Entropy of multiple bonds with restricted valence on the square lattice

Each edge of the infinite square lattice has a bond order from 0 to 2, and the four orders at a vertex must sum to 0, 2 or 4. All such assignments have weight 1. Bound κ = lim Z^(1/N), where Z sums these weights on a rectangle of N vertices, with the outgoing edges free. The entropy per vertex is ln κ.

Bounds are rounded outwards (lower ones down, upper ones up). Gaps and percentages come from the printed numbers.

Let λₙ and μₙ be the growth factors of Z per row on an open strip and on a cylinder, with rows of n vertices. Building Z column by column instead uses a matrix S that is symmetric, because the weights are mirror symmetric. Rayleigh's principle for S, with half of a strip as trial vector, gives κ^(n−m) ≥ λₙ/λₘ for even m < n, and tr Sⁿ gives κⁿ ≤ μₙ for even n (Calkin–Wilf).

Each growth factor is the top eigenvalue of a transfer matrix T, in which a row stands for the n edges that lead to the next. Rows equivalent under spatial symmetry form one class. Entry (i, j) sums the weights of all rows of class j that can follow one of class i. Rows that are forbidden, or that nothing can follow, are left out.

With no vertices a row is one free edge, so λ₀ = 3.
Strip of 1, on 0, 1, 2: T = [5 4 4; 4 4 2; 4 2 1] has the characteristic factor x² − 9x − 16, so λ₁ = (9 + √145)/2 ≈ 10.521.
Strip of 2, on 00, 01, 02, 11, 12, 22: T = [9 12 14 6 10 6; 6 13 8 5 9 3; 7 8 8 3 4 2; 6 10 6 6 6 2; 5 9 4 3 4 1; 6 6 4 2 2 1] maps (48, 38, 29, 32, 24, 20) to (1846, 1450, 1104, 1218, 910, 764), so 910/24 ≤ λ₂ ≤ 1846/48. Numerically, λ₂ ≈ 38.178.
Cylinder of 2, joined both ways round, on 00, 01, 02, 11, 12, 22: T = [5 0 8 4 0 4; 0 8 0 0 6 0; 4 0 5 2 0 1; 4 0 4 4 0 2; 0 6 0 0 3 0; 4 0 2 2 0 1] has the characteristic factor x⁴ − 15x³ + x² + 69x − 48, so μ₂ ≈ 14.624.
Strip of 3, on 000, 001, 002, 010, 011, 012, 020, 021, 022, 101, 102, 111, 112, 121, 122, 202, 212, 222: T = [17 20 26 8 20 14 13 16 22 8 16 8 16 7 14 10 6 9; 10 21 13 10 15 13 8 18 12 8 14 8 10 7 13 4 4 4; 13 13 14 7 13 7 11 12 13 4 6 4 6 4 6 3 1 3; 8 20 14 13 16 22 4 10 8 8 16 7 14 4 10 6 9 4; 10 15 13 8 18 12 5 8 8 8 10 7 13 5 7 4 4 3; 7 13 7 11 12 13 4 8 5 4 6 4 6 3 5 1 3 1; 13 16 22 4 10 8 4 4 8 7 14 4 10 1 4 9 4 4; 8 18 12 5 8 8 2 5 4 7 13 5 7 2 5 4 3 2; 11 12 13 4 8 5 4 4 6 4 6 3 5 1 3 3 1 2; 8 16 8 8 16 8 7 14 8 10 8 6 8 9 8 2 2 2; 8 14 6 8 10 6 7 13 6 4 5 4 3 4 5 1 1 1; 8 16 8 7 14 8 4 10 6 6 8 9 8 4 6 2 2 2; 8 10 6 7 13 6 5 7 5 4 3 4 5 3 3 1 1 1; 7 14 8 4 10 6 1 4 2 9 8 4 6 4 4 2 2 1; 7 13 6 5 7 5 2 5 3 4 5 3 3 2 3 1 1 1; 10 8 6 6 8 2 9 8 6 2 2 2 2 2 2 1 0 1; 6 8 2 9 8 6 4 6 2 2 2 2 2 2 2 0 1 0; 9 8 6 4 6 2 4 4 4 2 2 2 2 1 2 1 0 1] maps (50, 39, 30, 39, 33, 24, 31, 25, 21, 31, 23, 27, 20, 21, 17, 18, 15, 14) to (6916, 5398, 4148, 5343, 4517, 3348, 4218, 3447, 2910, 4266, 3203, 3744, 2813, 2862, 2353, 2453, 2040, 1941), so 2040/15 ≤ λ₃ ≤ 2813/20. Numerically, λ₃ ≈ 138.05.
Cylinder of 3, on 000, 001, 002, 011, 012, 022, 111, 112, 122, 222: T = [9 0 21 18 0 18 0 15 0 5; 0 19 0 0 28 0 5 0 11 0; 7 0 14 11 0 9 0 7 0 2; 6 0 11 16 0 8 0 11 0 2; 0 14 0 0 16 0 3 0 5 0; 6 0 9 8 0 5 0 4 0 1; 0 15 0 0 18 0 5 0 6 0; 5 0 7 11 0 4 0 6 0 1; 0 11 0 0 10 0 2 0 3 0; 5 0 6 6 0 3 0 3 0 1] has the characteristic factor x⁶ − 51x⁵ + 58x⁴ + 1658x³ − 1647x² − 240x + 123, so μ₃ ≈ 49.147.

Each eigenvalue lies between a Rayleigh quotient and the largest ratio (Tv)ᵢ/vᵢ of a positive vector (Collatz–Wielandt), and what follows uses those enclosures unrounded, or the exact values. The table skips some odd n, takes the best m, and gives the least gap so far in ln κ over the entropy, Δ ≈ 1.29 per vertex.
n | m | κ ≥ | κ ≤ | gap/Δ | time
1 | 0 | 3.5069 | – | – | <0.01 s
2 | 0 | 3.5673 | 3.8242 | 5.4% | <0.01 s
3 | 2 | 3.6160 | – | 4.3% | <0.01 s
4 | 2 | 3.6167 | 3.6347 | 0.38% | <0.01 s
5 | 4 | 3.6172 | – | 0.37% | <0.01 s
6 | 4 | 3.6173 | 3.6202 | 0.062% | 0.01 s
8 | 6 | 3.61731 | 3.61789 | 0.012% | 0.09 s
10 | 8 | 3.61731 | 3.61744 | 0.0028% | 0.8 s
12 | 10 | 3.617310 | 3.617342 | 0.00069% | 11 s

Parity matters here: λ₂/λ₁ = 3.629 exceeds κ.

Altogether 1.2857306 ≤ ln κ ≤ 1.2857396. Averaging each vertex weight independently, like Pauling, gives κ ≈ 9 × 30/81 = 3.3333, whose logarithm lies 6.3% of Δ below the lower bound.